Building a superpotential for the Pöschl–Teller well, one function at a time

In the continuum in three dimensions, H = −∇² + V(r) (ħ = 1, mass ½), with V(r) = −110 sech²(r). Bound the lowest level E with ℓ = 1 and with ℓ = 2 by factorizing H. Errors are relative to the binding energy.

Bounds are rounded outwards (lower ones down, upper ones up). Errors come from the printed numbers, unless stated otherwise.

For ℓ = 1 and any φ(r), let A = d/dr − 2/r + φ. On reduced radial functions H = A†A + L, where L = V + φ′ + 4φ/r − φ², so E ≥ inf L (Barta), as A†A ≥ 0. If the solution of Au = 0 has a finite norm and energy, it gives the upper bound ⟨L⟩. Maximizing inf L is a convex problem. Of 27 candidate terms, each step adds the one that does best and can be rounded and proved in interval arithmetic, with near ties going to the shorter formula. A few of the others, picked by rank, are compared with it, using unrounded and uncertified optima. The tables give each step's bounds, L at a few radii, and the time to round and prove the lower bound. Errors are measured from the middle of the node count's interval.

1. Alone, r e^(−0.5r) leaves an error of 1.3%. Using r e^(−0.25r²) instead would make it 1.6 times as large, and using r/(1 + r²) instead would make it 2.9 times as large. With φ = 11r e^(−0.5r), L = 55e^(−0.5r) − 5.5r e^(−0.5r) − 121r²e^(−r) − 110 sech²(r) ≥ −64.17, tightest at r ≈ 0.50.
2. Adding r e^(−0.25r²) removes 89% of the error. That gain would be 85% as large with r/√(0.04 + r²), under 1% with 1/√r and under 1% with a constant. With φ = 3.6r e^(−0.5r) + 6.15r e^(−0.25r²), L = 18e^(−0.5r) − 1.8r e^(−0.5r) − 12.96r²e^(−r) − 110 sech²(r) + 30.75e^(−0.25r²) − 3.075r²e^(−0.25r²) − 44.28r²e^(−0.25r(2 + r)) − 37.8225r²e^(−0.5r²) ≥ −63.457, tightest at r ≈ 0.43.
3. Adding r/√(1 + r²) removes 91% of the error. That gain would be 83% as large with r/(1 + r²), under 1% with 1/√r and under 1% with a constant. With φ = −0.14r e^(−0.5r) + 4.92r e^(−0.25r²) + 4.545r/√(1 + r²), φ′ = 0.07(r − 2)e^(−0.5r) + 2.46(2 − r²)e^(−0.25r²) + 4.545/(1 + r²)^(3/2) and L ≥ −63.3794, tightest at r ≈ 0.46 and 0.83.
4. Adding r e^(−10r) removes 46% of the error. That gain would be 95% as large with e^(−5r). With φ = −0.5r e^(−0.5r) + 4.8r e^(−0.25r²) + 4.9829r/√(1 + r²) + 0.073r e^(−10r), φ′ = 0.25(r − 2)e^(−0.5r) + 2.4(2 − r²)e^(−0.25r²) + 4.9829/(1 + r²)^(3/2) + 0.073(1 − 10r)e^(−10r) and L ≥ −63.3758, tightest at r ≈ 0.19, 0.46 and 0.77.
5. Adding r/(4 + r²) removes 38% of the error. That gain would be 91% as large with r/√(4 + r²). With φ = −0.9r e^(−0.5r) + 3.6r e^(−0.25r²) + 5.59r/√(1 + r²) + 0.196r e^(−10r) + 3.8085r/(4 + r²), φ′ = 0.45(r − 2)e^(−0.5r) + 1.8(2 − r²)e^(−0.25r²) + 5.59/(1 + r²)^(3/2) + 0.196(1 − 10r)e^(−10r) − 3.8085(2 + r)(r − 2)/(4 + r²)² and L ≥ −63.3742, tightest at r ≈ 0.25, 0.52 and 0.87.

A validated node count gives −63.3716355 < E < −63.3716354.
step | lower | error | upper | error | L(0.2) | L(0.34) | L(0.51) | L(0.71) | L(1) | time
1 | −64.17 | 1.3% | u ∉ L² | – | −60.91 | −63.34 | −64.16 | −63.14 | −60.69 | 10 ms
2 | −63.457 | 0.13% | u ∉ L² | – | −62.925 | −63.394 | −63.430 | −63.339 | −63.443 | 30 ms
3 | −63.3794 | 0.012% | −63.371599 | 0.000058% | −63.3518 | −63.3720 | −63.3779 | −63.3744 | −63.3243 | 70 ms
4 | −63.3758 | 0.0066% | −63.371595 | 0.000064% | −63.3756 | −63.3744 | −63.3754 | −63.3750 | −63.3040 | 0.1 s
5 | −63.3742 | 0.0040% | −63.3716265 | 0.000014% | −63.3706 | −63.3723 | −63.3741 | −63.3716 | −63.3582 | 0.2 s

Refitting without one term multiplies the final unrounded error by 3.5 (r e^(−0.5r)), 110 (r e^(−0.25r²)), 17 (r/√(1 + r²)), 2.9 (r e^(−10r)) and 1.6 (r/(4 + r²)). At step 5 the dual optimum (uncertified), the lowest-energy distribution that these terms can't rule out, puts probabilities 0.190, 0.657 and 0.153 at r ≈ 0.257, 0.522 and 0.872. Its ⟨r⟩ ≈ 0.525 and ⟨V⟩ ≈ −83.8 compare with the true 0.525 and −83.8.

For ℓ = 2, L = V + φ′ + 6φ/r − φ².

1. Alone, r e^(−0.5r) leaves an error of 1.2%. Using r e^(−0.25r²) instead would make it 3.2 times as large, and using r/(1 + r²) instead would make it 5.0 times as large. With φ = 10.8r e^(−0.5r), L = 75.6e^(−0.5r) − 5.4r e^(−0.5r) − 116.64r²e^(−r) − 110 sech²(r) ≥ −47.72, tightest at r ≈ 0.61.
2. Adding r e^(−0.25r²) removes 80% of the error. That gain would be 41% as large with r e^(−5r). With φ = 5r e^(−0.5r) + 4.648r e^(−0.25r²), L = 35e^(−0.5r) − 2.5r e^(−0.5r) − 25r²e^(−r) − 110 sech²(r) + 32.536e^(−0.25r²) − 2.324r²e^(−0.25r²) − 46.48r²e^(−0.25r(2 + r)) − 21.603904r²e^(−0.5r²) ≥ −47.28, tightest at r ≈ 0.53 and 1.1.
3. Adding r/√(1 + r²) removes 81% of the error. That gain would be 79% as large with r/(1 + r²). With φ = −0.4r e^(−0.5r) + 3.66r e^(−0.25r²) + 5.713r/√(1 + r²), φ′ = 0.2(r − 2)e^(−0.5r) + 1.83(2 − r²)e^(−0.25r²) + 5.713/(1 + r²)^(3/2) and L ≥ −47.192, tightest at r ≈ 0.56.

A validated node count gives −47.1719328 < E < −47.1719326.
step | lower | error | upper | error | L(0.2) | L(0.46) | L(0.65) | L(0.86) | L(1) | time
1 | −47.72 | 1.2% | u ∉ L² | – | −42.11 | −47.14 | −47.69 | −47.02 | −46.53 | 10 ms
2 | −47.28 | 0.23% | u ∉ L² | – | −45.71 | −47.23 | −47.22 | −47.14 | −47.21 | 20 ms
3 | −47.192 | 0.043% | −47.171912 | 0.000044% | −47.063 | −47.178 | −47.183 | −47.160 | −47.178 | 70 ms

At step 2 the dual optimum (uncertified), the lowest-energy distribution that these terms can't rule out, puts probabilities 0.768 and 0.232 at r ≈ 0.534 and 1.12. Its ⟨r⟩ ≈ 0.670 and ⟨V⟩ ≈ −73.2 compare with the true 0.660 and −73.2.

These factorizations alone put the excitation energy between 16.179 and 16.203.